Sums of squares for the ladder with Ising legs and Heisenberg rungs in a field

Each cell n ∈ ℤ has two spins ½, with Pauli matrices (Xₙ, Yₙ, Zₙ) and (X′ₙ, Y′ₙ, Z′ₙ), and

H = Σₙ [XₙXₙ₊₁ + X′ₙX′ₙ₊₁ + 0.5 (XₙX′ₙ + YₙY′ₙ + ZₙZ′ₙ) − 1.5 (Zₙ + Z′ₙ)].

Bound the ground-state energy per cell, e, by writing H as a constant plus squares.

Bounds are rounded outwards (lower ones down, upper ones up), but values after ≈ are rounded to the nearest. Gaps come from the printed numbers.

Term by term, e ≥ −6.5. Anticommuting terms do better: (0.5X₁X′₁ − 1.5Z₁)² = 2.5, (X′₁X′₂ + 0.5Y₁Y′₁ − 1.5Z′₁)² = 3.5 and (X₁X₂ + 0.5Z₁Z′₁)² = 1.25, so e ≥ −√2.5 − √3.5 − √1.25 ≥ −4.571.

A square A†A has a nonnegative mean, and a Pauli string's lies in [−1, 1]. Write ≃ for equality once summed over translates.
A = 5 − 3Z′₁ + Y₁Y′₁ + 4X′₁X′₂ has A†A = 51 − 30Z′₁ + 10Y₁Y′₁ + 40X′₁X′₂.
B = 7 − iX₁Y′₁ + 2Y₁Y′₁ + 8X₁X₂ + 5iY₁X₂ has B†B = 143 − 84Z₁ + 28Y₁Y′₁ + 112X₁X₂.
C = 1 − 2Z′₁ − X₁X′₁ − 3iX₁Y′₁ − iY₁X′₁ + 2Y₁Y′₁ has C†C = 20 − 14Z₁ − 14Z′₁ + 10X₁X′₁ + 10Z₁Z′₁.
The summand of H is then ≃ (1/40) A†A + (1/112) B†B + (1/20) C†C − 1989/560 − (1/20) Z₁ − (1/20) Z′₁, so e ≥ −1989/560 − 1/20 − 1/20 = −409/112 ≈ −3.6518.

A better choice:
D = 6 + X₁X′₁ + 3iX₁Y′₁ + 7X′₁X′₂ + 4iX′₁Y′₂ has D†D = 111 − 6Z′₁ − 56Z′₂ + 12X₁X′₁ + 84X′₁X′₂ + 14X₁X′₂ − 42X₁Z′₁X′₂ ≃ 111 − 62Z′₁ + 12X₁X′₁ + 84X′₁X′₂ + 14X₁X′₂ − 42X₁Z′₁X′₂.
E = 4 − 2Z₂ + iY₁X′₁ + 3X₁X₂ has E†E = 30 − 16Z₂ + 24X₁X₂ − 6Z₁X′₁X₂ ≃ 30 − 16Z₁ + 24X₁X₂ − 6Z₁X′₁X₂.
F = 6 + X₁X′₁ − iX₁Y′₁ − iY₁X′₁ + 2Y₁Y′₁ + 7X₁X₂ + 5iY₁X₂ has F†F = 117 − 72Z₁ − 2Z′₁ + 12X₁X′₁ + 24Y₁Y′₁ − 2Z₁Z′₁ + 4X′₁X₂ + 84X₁X₂ + 4Z₁X′₁X₂.
G = 6 − 6Z′₁ − 3X₁X′₁ − 7iX₁Y′₁ − 3iY₁X′₁ + 7Y₁Y′₁ + iY₁X₂ + 4X′₁X′₂ has G†G = 205 − 116Z₁ − 156Z′₁ + 48X₁X′₁ + 48Y₁Y′₁ + 84Z₁Z′₁ − 6X′₁X₂ + 48X′₁X′₂ − 24X₁X′₂ + 6Z₁X′₁X₂ + 56X₁Z′₁X′₂.
J = 3 − 2Z′₁ + X₁X′₁ + iY₁X′₁ + 2X′₁X′₂ has J†J = 19 − 2Z₁ − 12Z′₁ + 6X₁X′₁ + 4Y₁Y′₁ + 12X′₁X′₂ + 4X₁X′₂.
The summand of H is then ≃ 0.0082 D†D + 0.0117 E†E + 0.0083 F†F + 0.00614 G†G + 0.0014 J†J − 3.5176 − 0.00016 Z₁ − 0.00036 Z′₁ − 0.00112 X₁X′₁ + 0.00048 Y₁Y′₁ + 0.00084 Z₁Z′₁ + 0.00364 X′₁X₂ + 0.022 X₁X₂ − 0.00032 X′₁X′₂ + 0.02696 X₁X′₂ + 0.00016 Z₁X′₁X₂ + 0.00056 X₁Z′₁X′₂, so e ≥ −3.5742, after subtracting the sizes of the leftover strings.

Matrix-product states of bond dimension χ give e ≤ −3.323 (χ = 2) and −3.3316 (χ = 4 to 32). From its unrounded means, the best has ⟨D†D⟩ = 3.0, ⟨E†E⟩ = 1.9, ⟨F†F⟩ = 10, ⟨G†G⟩ = 7.8 and ⟨J†J⟩ = 1.2. With their weights these contribute 0.025 + 0.022 + 0.083 + 0.048 + 0.002 = 0.180 to its excess of about 0.243 over −3.5742, and the leftover strings the rest. The best product state found has −3.2500, which puts the correlation energy at about 0.0816. Gaps to −3.3316 below are fractions of that.

A semidefinite program finds the best squares built from all strings, of limited length, in a window of sites (ordered 1, 1′, 2, …), with leftover terms of H bounded by their size:

most factors | most sites spanned | window | strings | e ≥ | gap | time
1 | 1 | 4 | 13 | −3.840 | 623% | 0.02 s
1 | 1 | 12 | 37 | −3.778 | 547% | 0.03 s
2 | 2 | 4 | 40 | −3.439 | 132% | 0.03 s
2 | 2 | 10 | 112 | −3.359 | 34% | 0.2 s
2 | 3 | 6 | 100 | −3.349 | 21% | 0.1 s
3 | 3 | 4 | 112 | −3.439 | 132% | 0.09 s
3 | 3 | 6 | 208 | −3.348 | 20% | 0.7 s
2 | 3 | 10 | 184 | −3.3375 | 7.2% | 1 s
3 | 4 | 6 | 397 | −3.348 | 20% | 3 s

So −3.3375 ≤ e ≤ −3.3316. The lower bound comes from the row (2, 3, 10), by a separate certificate that is not printed.

uncertified mean | best row's optimum | trial state
XₙXₙ₊₁ | −0.742 | −0.745
X′ₙX′ₙ₊₁ | −0.742 | −0.745
XₙX′ₙ | −0.678 | −0.698
YₙY′ₙ | −0.161 | −0.167
ZₙZ′ₙ | 0.138 | 0.121
Zₙ | 0.501 | 0.490
Z′ₙ | 0.501 | 0.490
X′ₙXₙ₊₁ | 0.698 | 0.715
XₙX′ₙ₊₁ | 0.698 | 0.715